Barta bounds for the even (1,2) level of charges 3 and 2 in a plane at R = 1.2

An electron in ℝ² has H = −½Δ − 3/r_A − 2/r_B in atomic units, with A and B fixed 1.2 apart. With ξ = (r_A+r_B)/1.2 and η = (r_B−r_A)/1.2, the even (1,2) state is f(ξ)g(η), where f has one node and g has 2 nodes. We enclose its energy E without any integral.

Bounds are rounded outwards (lower ones down, upper ones up). Gaps come from the printed bounds.

For E = −(25/18)p², 2r_Ar_B(H−E) acts on fg as the sum of
X = −(ξ²−1)∂² − ξ∂ + p²(ξ²−1) − 6ξ and Y = −(1−η²)∂² + η∂ + p²(1−η²) − 1.2η.
X's second eigenvalue α and Y's third β grow with p and cancel at this level, so α + β ≥ 0 at some p proves E ≥ −(25/18)p². Barta's inequality, applied between the nodes, keeps them within the ranges of Xf/f and Yg/g for trial functions with the right numbers of nodes. These ratios have poles unless Xf and Yg vanish at the nodes.

From below, take p = 1.017, t = (ξ−1)/(ξ+1) in [0,1), and f = (ξ+1)^(2.45) e^(−1.017ξ)h(t). Then Xf/f has the term (2.034×2.95 − 6)ξ ≥ 0.0003, and the rest is −6.2083 − 4.7775t − [t(1−t)²h″ + (0.5 − 1.168t − 3.4t²)h′]/h. Put h = (t−0.274)exp(∫v dt) with v ≈ 0.2607, which makes Xf vanish at 0.274. That makes the rest
−4.5138 − 0.2412t + 0.5008t² − 0.0679t³,
whose turning and end values are −4.5138 at t = 0, −4.5439 at 0.25 and −4.3221 at 1. Adding the ξ term's 0.0003, α ≥ −4.544.
Put g = (η+0.65)(η−0.79)exp(∫v dη) with v = ℓ + (η+0.65)(η−0.79)(−0.01), where ℓ ≈ 0.2331 + 0.1560η has the least degree that makes Yg vanish at −0.65 and 0.79. Then Yg/g = 1.0343 − 1.2η − 1.0343η² − (1−η²)(0.2142 + 0.0550η + 0.0200η² − 0.0031η³ + 0.0001η⁴) + η(0.2382 + 0.1574η − 0.01η²) − (−3.7649 − 1.0161η − 0.6269η² + 0.04η³), the last bracket coming from differentiating the factor (η+0.65)(η−0.79). That is
4.5850 − 0.0007η − 0.0557η² + 0.0082η³ + 0.0199η⁴ − 0.0031η⁵ + 0.0001η⁶,
whose turning and end values are 4.5450 at η = −1, 4.5850 at −0.01 and 4.5536 at 1. So β ≥ 4.545, α + β ≥ 0.001, and E ≥ −(25/18)(1.017)² ≥ −1.437. Here and below, coefficients are shown rounded, but each step and value uses the exact ones.

From above, take p = 1.007, and f = (ξ+1)^(2.479) e^(−1.007ξ)h(t). Then Xf/f has the term (2.014×2.979 − 6)ξ ≤ −0.000294, and the rest is −6.2322 − 4.9059t − [t(1−t)²h″ + (0.5 − 1.07t − 3.458t²)h′]/h. Put h = (t−0.2799)exp(∫v dt) with v ≈ 0.2425, which makes Xf vanish at 0.2799. That makes the rest
−4.5671 − 0.4128t + 0.4713t² − 0.0588t³,
whose turning and end values are −4.5671 at t = 0, −4.6632 at 0.48 and −4.5675 at 1. Adding the ξ term's −0.000294, α ≤ −4.567.
Put g = (η+0.651)(η−0.79)exp(∫v dη) with v = ℓ + (η+0.651)(η−0.79)(−0.011), where ℓ ≈ 0.2320 + 0.1581η has the least degree that makes Yg vanish at −0.651 and 0.79. Then Yg/g = 1.0140 − 1.2η − 1.0140η² − (1−η²)(0.2161 + 0.0539η + 0.0202η² − 0.0035η³ + 0.0001η⁴) + η(0.2376 + 0.1596η − 0.011η²) − (−3.7604 − 1.0158η − 0.6354η² + 0.044η³)
= 4.5584 − 0.0004η − 0.0232η² + 0.0024η³ + 0.0201η⁴ − 0.0035η⁵ + 0.0001η⁶,
whose turning and end values are 4.5570 at η = −1, 4.5519 at −0.74, 4.5584 at −0.01, 4.5515 at 0.79 and 4.5538 at 1. So β ≤ 4.559, α + β ≤ −0.008, and E ≤ −(25/18)(1.007)² ≤ −1.408.

At p = 1.017, α's floor −4.544 becomes −4.82 with the node 0.274 at 0.264 and −4.63 with the node 0.274 at 0.284. At p = 1.017, β's floor 4.545 becomes 4.24 with the node −0.65 at −0.7, 4.03 with the node −0.65 at −0.6, 3.33 with the node 0.79 at 0.74, 3.76 with the node 0.79 at 0.84 and 4.538 without the coefficient −0.01. Without (ξ+1)^(2.45), Xf/f would fall like −4.983ξ and give no bound.

Tuning p, the nodes and the polynomials in the two exponents, of the listed degrees in t and η, gives these bounds on E. It starts from a fit to the finite-difference results below. The slack is how far the floors lie under α and β at the true p.
degrees | lower | upper | gap/(−E) | slack under α, β | time
1, 2 | −1.435 | −1.406 | 2.0% | 0.03, 0.02 | 90 ms
1, 3 | −1.432 | −1.411 | 1.5% | 0.03, 0.004 | 0.1 s
2, 4 | −1.4241 | −1.4227 | 0.098% | 0.004, 0.0002 | 80 ms
2, 5 | −1.4241 | −1.4227 | 0.098% | 0.004, 1×10⁻⁵ | 0.1 s
3, 6 | −1.423029 | −1.422975 | 0.0038% | 4×10⁻⁵, 4×10⁻⁶ | 0.1 s
4, 8 | −1.4230183 | −1.4230159 | 0.00017% | 5×10⁻⁶, <10⁻⁶ | 0.1 s

Finite differences, uncertified, give E ≈ −1.42302 and α = −β ≈ −4.561, with f vanishing at t ≈ 0.278 and g vanishing at η ≈ −0.651 and 0.790.